13 repelling beads joined by 12 springs into a star with arms of 1, 1, 1, 1, 4 and 4 springs

Classical beads a to m move in three dimensions. Each of the springs ab, bc, cd, de, ef, eg, eh, ei, ej, jk, kl, lm has the energy r²/2, and each of the 78 pairs of beads adds 1/r², r being their distance. Springs can cross. Enclose the lowest energy E₀.

Bounds are rounded outwards (lower ones down, upper ones up), the best c down, and energies in other dimensions up. Unless stated otherwise, gaps come from the printed bounds, and shares of the gap are rounded so that they add up.

For any w > 0, 1/r² ≥ m(w) − wr²/2 with m = √(2w), and equality at w = 2/r⁴. Giving each pair a weight w leaves Σ m(w) plus a quadratic form in the positions, with the matrix Ω = L − L(w), where L is the springs' graph Laplacian and L(w) that of the weights. So Ω ⪰ 0 proves E₀ ≥ Σ m(w).

Equal weights. The degrees are 1, 2, 2, 2, 6, 1, 1, 1, 1, 2, 2, 2, 1, and det(λ − L) = λ(λ − 1)⁵(λ³ − 6λ² + 9λ − 1)(λ⁴ − 13λ³ + 51λ² − 66λ + 13). Its lowest nonzero root, 0.120615, must cover the eigenvalue 13w of L(w), so w = 0.009278 (rounded down) and E₀ ≥ 10.62.

Paths. There are 12, 21, 14, 13, 12, 3, 2, 1 pairs at graph distances D = 1, 2, 3, 4, 5, 6, 7, 8. Try w = c/D⁴. By Cauchy–Schwarz a pair's r² is at most D times the sum of r² along a shortest path, so it loads each spring there by c/D³, shared equally among such paths. The loads, divided by c, are
de ej: 1 + 6/8 + 7/27 + 8/64 + 8/125 + 3/216 + 2/343 + 1/512 = 2.2199
ef eg eh ei: 1 + 5/8 + 2/27 + 2/64 + 2/125 = 1.7463
cd jk: 1 + 2/8 + 7/27 + 7/64 + 7/125 + 3/216 + 2/343 + 1/512 = 1.6963
bc kl: 1 + 2/8 + 2/27 + 6/64 + 6/125 + 2/216 + 2/343 + 1/512 = 1.4829
ab lm: 1 + 1/8 + 1/27 + 1/64 + 5/125 + 1/216 + 1/343 + 1/512 = 1.2272
Loads up to 1 keep Ω ⪰ 0, so c ≈ 0.4505. The unrounded c gives m ≈ 0.94917, 0.23729, 0.10546, 0.05932, 0.03797, 0.02637, 0.01937, 0.01483 and E₀ ≥ 19.20. Testing Ω directly allows c = 0.5757, for 21.71.

Free weights. E is convex in the Gram matrix of the beads, so its minimum in 12 dimensions is easy to find, and its unrounded distances give the best w, here rounded down.
pairs | D | r | w | m | r in 3D
ab lm | 1 | 1.247 | 0.826 | 1.2853 | 1.25
bc kl | 1 | 1.317 | 0.664 | 1.1524 | 1.32
cd jk | 1 | 1.380 | 0.551 | 1.0498 | 1.38
de ej | 1 | 1.598 | 0.306 | 0.7823 | 1.63
ef eg eh ei | 1 | 1.430 | 0.477 | 0.9767 | 1.43
ac km | 2 | 2.564 | 0.0462 | 0.3040 | 2.56
bd jl | 2 | 2.697 | 0.0378 | 0.2750 | 2.70
ce ek | 2 | 2.977 | 0.0254 | 0.2254 | 3.02
df dg dh di fj gj hj ij | 2 | 2.335 | 0.0673 | 0.3669 | 2.17
dj | 2 | 2.717 | 0.0366 | 0.2706 | 3.26
fg fh fi gh gi hi | 2 | 2.185 | 0.0876 | 0.4186 | 2.02–2.86
ad jm | 3 | 3.944 | 0.00826 | 0.1285 | 3.95
be el | 3 | 4.293 | 0.00588 | 0.1084 | 4.33
cf cg ch ci fk gk hk ik | 3 | 3.525 | 0.0129 | 0.1606 | 3.34
cj dk | 3 | 3.985 | 0.00793 | 0.1259 | 4.65
ae em | 4 | 5.539 | 0.00212 | 0.0651 | 5.58
bf bg bh bi fl gl hl il | 4 | 4.754 | 0.00391 | 0.0884 | 4.56
bj dl | 4 | 5.254 | 0.00262 | 0.0724 | 5.96
ck | 4 | 5.144 | 0.00285 | 0.0755 | 6.03
af ag ah ai fm gm hm im | 5 | 5.952 | 0.00159 | 0.0564 | 5.76
aj dm | 5 | 6.475 | 0.00113 | 0.0475 | 7.21
bk cl | 5 | 6.342 | 0.00123 | 0.0496 | 7.35
ak cm | 6 | 7.516 | 0.000626 | 0.0354 | 8.59
bl | 6 | 7.483 | 0.000637 | 0.0357 | 8.66
al bm | 7 | 8.613 | 0.000363 | 0.0269 | 9.91
am | 8 | 9.705 | 0.000225 | 0.0212 | 11.16
Ω has the diagonal 0.109, 0.446, 0.649, 0.779, 3.413, 0.089, 0.089, 0.089, 0.089, 0.779, 0.649, 0.446, 0.109, and exact elimination finds only the positive pivots 0.109, 0.167, 0.219, 0.130, 0.340, 0.002, 0.002, 0.002, 0.001, 0.144, 0.09, 0.007. So E₀ ≥ 23.66. Weights of 14 digits (0.02 s) give 23.68, and with the best of 150 descents in 3D,
23.68 ≤ E₀ ≤ 23.93.

Relative to the upper bound, the gap is 56% with equal weights, 20% with paths, 9.3% with the best c and 1.0% with free weights. The relaxed optimum spans 5 dimensions (numerically), with Σx² = 92.0, 18.6, 2.39, 2.39, 2.39 along its principal axes. The trial has Σx² = 123, 4.10, 4.10. Of the gap, from unrounded values, 0.6% is the quadratic form Ω, and the tangents lose 99.4%, led by the rows of fg (59.7%), df (12.8%) and dj (7.6%). The best energies found in 1D (40.25) and in 2D (24.95) obey the same bound.